Certifying the spin gap of a C₁₀H₈ cation with one triangle and one pentagon in the Hubbard model

The neutral parent is C₁₀H₈, with the SMILES C=CC1=CC1=C1C=CC=C1. Its 10 carbons, numbered in that order, have one π orbital each, and the 11 bonds are 1–2–…–10, 3–5 and 6–10. The Hamiltonian is H = −t Σ hᵢⱼ + U Σ nᵢ↑nᵢ↓, where hᵢⱼ = Σσ (c†ᵢσ cⱼσ + h.c.) hops along a bond. Here t = 1 and U = 2, so energies are in units of t.

For nine π electrons in this finite lattice model, E(S) is the lowest energy with total spin S. Which spin lies lowest, and by how much?

Bounds are rounded outwards (lower ones down, upper ones up). Gaps and percentages come from the rounded numbers.

The Hückel levels are −2.449, −1.918, −1.085, −0.618 (twice), 0.544, 0.897, 1.618 (twice) and 2.012, so nine free electrons leave an open shell, with three in the two orbitals at −0.618. The table has the first four of the five possible spins.

S | multiplets | free electrons | E(S) ≤ (Lanczos vector)
1/2 | 27,720 | −12.76 | −9.437
3/2 | 19,800 | −11.60 | −8.556
5/2 | 4,950 | −9.61 | −7.280
7/2 | 440 | −6.08 | −4.852

The trial states suggest Δ = E(3/2) − E(1/2) ≈ 0.881, but a positive lower bound on Δ needs a lower bound on E(3/2) above −9.437. We minimize ⟨H⟩ over moments for which ⟨A†B⟩ is a positive semidefinite matrix, and verify the dual solution in interval arithmetic. The sector enters as ⟨A†Z⟩ = 0 for Z = Σnᵢ − 9 and the total Sᶻ − S and S⁺, which annihilate a multiplet's top state. Moments are averaged over the symmetry (7↔10, 8↔9). Rung 0 draws A and B from 1, cᵢσ, nᵢ, nᵢ↑nᵢ↓, cᵢ↑cᵢ↓ and the spins Sᵢ, and each later rung adds a family, all together with adjoints, spin-rotated images and i ↔ j.

rung | added | moments | seconds | E(1/2) ≥ | E(3/2) ≥ | Δ ≥ | Δ ≤
0 | – | 421 and 421 | 0.4 | −12.759 | −11.547 | −2.110 | 4.203
1 | nᵢ↓cᵢ↑ on the 10 atoms | 603 and 603 | 0.5 | −9.993 | −9.143 | 0.294 | 1.437
2 | Sᶻᵢcⱼ↑ + S⁻ᵢcⱼ↓ on the 11 bonds | 1335 and 1335 | 3.2 | −9.680 | −8.817 | 0.620 | 1.124
3 | Sᶻᵢcₖ↑ + S⁻ᵢcₖ↓ on the 12 pairs i, k two bonds apart | 2646 and 2646 | 22 | −9.575 | −8.747 | 0.690 | 1.019
4 | nᵢcⱼ↑ on the 11 bonds | 4122 and 4122 | 67 | −9.554 | −8.690 | 0.747 | 0.998

Rung 1 is the first to prove Δ > 0, and the last bracket is 28% as wide as the expected gap. For the other spins, rung 1 without the condition on S⁺ gives E(S) ≥ −7.637 for all S ≥ 5/2. So the ground state is a doublet, and these bounds put every other spin at least 0.747 higher. The differences of each rung's two lower bounds, 0.850, 0.863, 0.828 and 0.864 from rung 1 on, are only estimates. At rung 2, a rotation-invariant mixture with only ⟨S²⟩ ≥ 15/4 has 671 moments and gives E(3/2) ≥ −9.733, a loss of 0.916. Keeping Sᶻ = 3/2 but dropping the condition on S⁺ gives −8.817, with no loss at these digits.

Some uncertified moments at rung 4, beside the symmetry-averaged trial states', are:

moment | S = 1/2, optimum | S = 1/2, trial | S = 3/2, optimum | S = 3/2, trial
⟨Sᶻ₁⟩ | 0.019 | −0.004 | 0.323 | 0.365
⟨Sᶻ₂⟩ | 0.002 | 0.002 | 0.122 | 0.097
⟨Sᶻ₃⟩ | 0.006 | −0.005 | 0.095 | 0.121
⟨Sᶻ₄⟩ | 0.013 | −0.007 | 0.131 | 0.135
⟨Sᶻ₅⟩ | 0.00005 | −0.003 | 0.041 | −0.002
⟨Sᶻ₆⟩ | 0.025 | −0.042 | 0.098 | 0.079
⟨Sᶻ₇⟩ | 0.151 | 0.230 | 0.214 | 0.230
⟨Sᶻ₈⟩ | 0.066 | 0.050 | 0.132 | 0.122
⟨h₁₂⟩ | 1.598 | 1.651 | 0.906 | 0.870
⟨h₂₃⟩ | 0.859 | 0.798 | 1.165 | 1.267
⟨h₃₄⟩ | 1.232 | 1.267 | 0.935 | 0.805
⟨h₃₅⟩ | 0.968 | 1.001 | 0.742 | 0.708
⟨h₄₅⟩ | 1.149 | 1.155 | 1.196 | 1.324
⟨h₅₆⟩ | 0.929 | 0.906 | 0.946 | 0.948
⟨h₆₇⟩ | 1.015 | 1.093 | 0.937 | 0.963
⟨h₇₈⟩ | 1.018 | 0.827 | 0.967 | 0.947
electrons per orbital at −1.918 | 1.952 | 1.949 | 1.938 | 1.947
electrons per orbital at −1.085 | 1.907 | 1.917 | 1.736 | 1.832
electrons per orbital at −0.618 | 1.432 | 1.452 | 1.102 | 1.046
electrons per orbital at 0.544 | 0.105 | 0.078 | 0.837 | 0.976
electrons per orbital at 0.897 | 0.057 | 0.043 | 0.173 | 0.049

For other values of U the first rungs give these lower bounds on Δ.

U | E(1/2) ≤ | E(3/2) ≤ | difference | rung 1 | rung 2
1 | −10.928 | −9.926 | 1.002 | 0.799 | 0.917
4 | −7.349 | −6.668 | 0.681 | −0.495 | 0.130
8 | −5.329 | −4.898 | 0.431 | −1.101 | −0.280
16 | −3.974 | −3.738 | 0.236 | −1.302 | −0.454